Free energy of the Ashkin–Teller model on the medial bow-tie lattice

The infinite medial bow-tie lattice has sites A to E in each cell (x,y). The bonds are A–B, A–C, A–D(0,−1), A–E(0,−1), B–C, B–C(−1,0), B–D, C–E, D–E, D–E(−1,0) and their translates, where a bare letter means cell 0. Each site has an arrow at 0, 1, 2 or 3 right angles. δᵢⱼ is 1 for parallel arrows, oᵢⱼ is 1 for opposite ones, and both are otherwise 0. The Boltzmann weight has a factor (3/5)^δᵢⱼ · (3/4)^oᵢⱼ for each bond. Z sums these weights on a box of N sites with free boundaries. Bound p = lim (ln Z)/N, which is −βf per site.

Bounds are rounded outwards (lower ones down, upper ones up). Gaps and percentages come from the printed numbers.

The best product state found is uniform. By Gibbs–Bogoliubov, p is at least any state's entropy plus its mean log weight, here ln 4 + (1/2) ln(3/5) + (1/2) ln(3/4), so p ≥ 0.9870.

Order the sites by y, then x, then letter, and write the weight as a product of one factor W per site, which depends on that site and on a few earlier ones, its shield. Summing over the last site turns its W into a number R(shield), and so on backwards, so each site multiplies Z by between min R and max R. Moving a positive factor from some sites in one W to their translates in another leaves p unchanged, and can make R more even. Each site is numbered 0, and its shield 1, 2, … is the first k of its list.
A: E(0,−1), D(0,−1), C(−1,0), E(−1,0), D(1,−1), E(1,−1)
B: A, C(−1,0), E(−1,0), D(1,−1), E(1,−1), D(−1,0)
C: B, A, D(1,−1), E(1,−1), E(−1,0), D(2,−1)
D: B, E(−1,0), C, D(−1,0), D(1,−1), E(1,−1)
E: D, C, D(1,−1), E(1,−1), D(−1,0), E(−1,0)
Shield states are listed up to rotations and reflections of all the spins together.

With nothing moved, only the sites that interact with site 0 matter.
A: W = (3/5)^(δ₀₁ + δ₀₂) · (3/4)^(o₀₁ + o₀₂), so R(00) = 9/25 + 2 + 9/16 = 1169/400, R(01) = 2×3/5 + 2×3/4 = 27/10, R(02) = 2×9/20 + 2 = 29/10.
B: W = (3/5)^(δ₀₁ + δ₀₂) · (3/4)^(o₀₁ + o₀₂), so R(00) = 9/25 + 2 + 9/16 = 1169/400, R(01) = 2×3/5 + 2×3/4 = 27/10, R(02) = 2×9/20 + 2 = 29/10.
C: W = (3/5)^(δ₀₁ + δ₀₂) · (3/4)^(o₀₁ + o₀₂), so R(00) = 9/25 + 2 + 9/16 = 1169/400, R(01) = 2×3/5 + 2×3/4 = 27/10, R(02) = 2×9/20 + 2 = 29/10.
D: W = (3/5)^(δ₀₁ + δ₀₂) · (3/4)^(o₀₁ + o₀₂), so R(00) = 9/25 + 2 + 9/16 = 1169/400, R(01) = 2×3/5 + 2×3/4 = 27/10, R(02) = 2×9/20 + 2 = 29/10.
E: W = (3/5)^(δ₀₁ + δ₀₂) · (3/4)^(o₀₁ + o₀₂), so R(00) = 9/25 + 2 + 9/16 = 1169/400, R(01) = 2×3/5 + 2×3/4 = 27/10, R(02) = 2×9/20 + 2 = 29/10.
Hence 27/10 × 27/10 × 27/10 × 27/10 × 27/10 ≤ e^(5p) ≤ 1169/400 × 1169/400 × 1169/400 × 1169/400 × 1169/400, and 0.993 ≤ p ≤ 1.073.

At k = 2, move factors from 1,2 of A to 0,1 of E and 1,2 of C to 0,1 of B.
A: W = (3/5)^(δ₀₁ + δ₀₂) · (3/4)^(o₀₁ + o₀₂) · (11/12)^δ₁₂ · (12/13)^o₁₂, so R(00) = 0.3300 + 2×0.9167 + 0.5156 = 2.679, R(01) = 2×0.600 + 2×0.750 = 2.700, R(02) = 2×0.4154 + 2×0.9231 = 2.677.
B: W = (3/5)^(δ₀₁ + δ₀₂) · (3/4)^(o₀₁ + o₀₂) · (12/11)^δ₀₁ · (13/12)^o₀₁, so R(00) = 0.393 + 2 + 0.609 = 3.002, R(01) = 0.6545 + 0.6000 + 0.8125 + 0.7500 = 2.817, R(02) = 0.4909 + 2 + 0.4875 ≈ 2.978.
C: W = (3/5)^(δ₀₁ + δ₀₂) · (3/4)^(o₀₁ + o₀₂) · (11/12)^δ₁₂ · (12/13)^o₁₂, so R(00) = 0.3300 + 2×0.9167 + 0.5156 = 2.679, R(01) = 2×0.600 + 2×0.750 = 2.700, R(02) = 2×0.4154 + 2×0.9231 = 2.677.
D: W = (3/5)^(δ₀₁ + δ₀₂) · (3/4)^(o₀₁ + o₀₂), so R(00) = 9/25 + 2 + 9/16 = 1169/400, R(01) = 2×3/5 + 2×3/4 = 27/10, R(02) = 2×9/20 + 2 = 29/10.
E: W = (3/5)^(δ₀₁ + δ₀₂) · (3/4)^(o₀₁ + o₀₂) · (12/11)^δ₀₁ · (13/12)^o₀₁, so R(00) = 0.393 + 2 + 0.609 = 3.002, R(01) = 0.6545 + 0.6000 + 0.8125 + 0.7500 = 2.817, R(02) = 0.4909 + 2 + 0.4875 ≈ 2.978.
Hence, rounding outwards, 2.676 × 2.817 × 2.676 × 27/10 × 2.817 ≤ e^(5p) ≤ 2.700 × 3.003 × 2.700 × 1169/400 × 3.003, and 1.006 ≤ p ≤ 1.052.

At k = 4, move factors from 1,2 of A to 0,1 of E; 1,2 of C to 0,1 of B; 1,2 of D to 0,3 of B and 1,2 of E to 0,3 of D.
A: W = (3/5)^(δ₀₁ + δ₀₂) · (3/4)^(o₀₁ + o₀₂) · (12/13)^δ₁₂ · (13/14)^o₁₂. The 36 sums run from R(0200) = 2×0.4179 + 2×0.9286 = 2.693 to R(0100) = 2×0.600 + 2×0.750 = 2.700.
B: W = (3/5)^(δ₀₁ + δ₀₂) · (3/4)^(o₀₁ + o₀₂) · (13/12)^δ₀₁ · (15/14)^δ₀₃ · (14/13)^o₀₁ · (17/16)^o₀₃. The 36 sums run from R(0110) = 0.65000 + 0.64286 + 0.80769 + 0.79688 ≈ 2.897 to R(0010) = 0.390 + 1.071 + 0.606 + 1.063 = 3.130.
C: W = (3/5)^(δ₀₁ + δ₀₂) · (3/4)^(o₀₁ + o₀₂) · (12/13)^δ₁₂ · (13/14)^o₁₂. The 36 sums run from R(0200) = 2×0.4179 + 2×0.9286 = 2.693 to R(0100) = 2×0.600 + 2×0.750 = 2.700.
D: W = (3/5)^(δ₀₁ + δ₀₂) · (3/4)^(o₀₁ + o₀₂) · (14/15)^δ₁₂ · (16/15)^δ₀₃ · (16/17)^o₁₂ · (18/17)^o₀₃. The 36 sums run from R(0000) = 0.3584 + 2×0.9333 + 0.5559 ≈ 2.781 to R(0210) = 2×0.42353 + 1.00392 + 0.99654 ≈ 2.848.
E: W = (3/5)^(δ₀₁ + δ₀₂) · (3/4)^(o₀₁ + o₀₂) · (13/12)^δ₀₁ · (15/16)^δ₁₂ · (14/13)^o₀₁ · (17/18)^o₁₂. The 36 sums run from R(0200) = 0.4604 + 2×0.9444 + 0.4577 ≈ 2.807 to R(0000) = 0.3656 + 2×0.9375 + 0.5679 ≈ 2.809.
Hence, rounding outwards, 2.692 × 2.897 × 2.692 × 2.780 × 2.806 ≤ e^(5p) ≤ 2.700 × 3.130 × 2.700 × 2.848 × 2.809, and 1.019 ≤ p ≤ 1.042.

Next, arbitrary moved factors are optimized for each side separately, the lower one by a local search. The upper bound is then the Markov entropy decomposition, which replaces the entropy per site by that of a site given its shield. Gaps are relative to Δ = p − 0.9870, the gain over uniformly random states, which is 0.0421 at the midpoint of the best bounds.
k | shield states | p ≥ | p ≤ | gap/Δ | time
2 | 15 | 1.008 | 1.051 | 102% | 0.09 s
3 | 50 | 1.0258 | 1.0322 | 15% | 0.1 s
4 | 180 | 1.0277 | 1.0306 | 6.9% | 0.2 s
5 | 680 | 1.02889 | 1.02933 | 1.0% | 0.4 s
6 | 2,640 | 1.02906 | 1.02917 | 0.26% | 5 s

The Bethe approximation, 1.0316, lies 5.8% of Δ above the best upper bound. At k = 4, the upper bound is 1.073 with nothing moved, no better with one-site factors, 1.0307 with pairs and 1.0306 with triples, as with all factors.

The local distribution that attains the k = 6 upper bound has, uncertified, ⟨δᵢⱼ⟩ = 0.183 and ⟨oᵢⱼ⟩ = 0.228, against 0.250 and 0.250 in the product state. With the weight (3/4)^(oᵢⱼ) changed to w^(oᵢⱼ), the bounds on p are these.
w | product state ≥ | k = 4 ≥ | k = 4 ≤
2/5 | 0.675 | 0.794 | 0.807
3/5 | 0.875 | 0.9322 | 0.9381
2/3 | 0.928 | 0.9755 | 0.9798
3/4 | 0.987 | 1.0277 | 1.0306
4/5 | 1.019 | 1.0581 | 1.0604
5/6 | 1.039 | 1.0780 | 1.0800
10/11 | 1.083 | 1.1221 | 1.1236